8 repelling beads joined by 12 springs into a Möbius ladder with 4 rungs

Classical beads a to h move in three dimensions. Each of the springs ab, ae, ag, bc, bh, cd, cg, de, dh, ef, fg, fh has the energy r²/2, and each of the 28 pairs of beads adds 1/r, r being their distance. Springs can cross. Enclose the lowest energy E₀.

Bounds are rounded outwards (lower ones down, upper ones up), the best c down, and energies in other dimensions up. Unless stated otherwise, gaps come from the printed bounds.

For any w > 0, 1/r ≥ m(w) − wr²/2 with m = (3/2)w^(1/3), and equality at w = 1/r³. Giving each pair a weight w leaves Σ m(w) plus a quadratic form in the positions, with the matrix Ω = L − L(w), where L is the springs' graph Laplacian and L(w) that of the weights. So Ω ⪰ 0 proves E₀ ≥ Σ m(w).

Equal weights. The degrees are 3, 3, 3, 3, 3, 3, 3, 3, and det(λ − L) = λ(λ − 2)²(λ − 4)(λ² − 8λ + 14)². Its lowest nonzero root, 2, must cover the eigenvalue 8w of L(w), so w = 0.25 and E₀ ≥ 26.45.

Paths. There are 12, 16 pairs at graph distances D = 1, 2. Try w = c/D³. By Cauchy–Schwarz a pair's r² is at most D times the sum of r² along a shortest path, so it loads each spring there by c/D², shared equally among such paths. The loads, divided by c, are
ab ae bh cd cg de fg fh: 1 + 3/4 = 1.75
ag bc dh ef: 1 + 2/4 = 1.5
Loads up to 1 keep Ω ⪰ 0, so c ≈ 0.5714. The unrounded c gives m ≈ 1.2447, 0.6224 and E₀ ≥ 24.89. Testing Ω directly allows c = 0.7272, for 26.97.

Free weights. E is convex in the Gram matrix of the beads, so its minimum in 7 dimensions is easy to find, and its unrounded distances give the best w, here rounded down.
pairs | D | r | w | m | r in 3D
ab ae bh cd cg de fg fh | 1 | 1.284 | 0.471 | 1.1671 | 1.17–1.60
ag bc dh ef | 1 | 1.180 | 0.608 | 1.2707 | 0.93–1.22
ac af bd bg ch df eg eh | 2 | 1.623 | 0.233 | 0.9230 | 1.32–1.81
ad ah be bf ce cf dg gh | 2 | 1.894 | 0.147 | 0.7916 | 1.65–2.12
Ω has the diagonal 0.69, 0.69, 0.69, 0.69, 0.69, 0.69, 0.69, 0.69, and exact elimination finds only the positive pivots 0.690, 0.284, 0.451, 0.01, 0.005, 0.01, 0.003. So E₀ ≥ 28.13. Weights of 14 digits (<0.01 s) give 28.15, and with the best of 150 descents in 3D,
28.15 ≤ E₀ ≤ 28.72.

Relative to the upper bound, the gap is 7.9% with equal weights, 13% with paths, 6.1% with the best c and 2.0% with free weights. The relaxed optimum spans 4 dimensions (numerically), with Σx² = 2.89, 2.89, 1.39, 1.39 along its principal axes. The trial has Σx² = 3.34, 3.16, 2.21. Of the gap, from unrounded values, 22.9% is the quadratic form Ω, and the tangents lose 77.1%, led by the rows of ag (23.8%), ac (22.1%) and ab (20.8%). The best energies found in 1D (37.86) and in 2D (30.22) obey the same bound.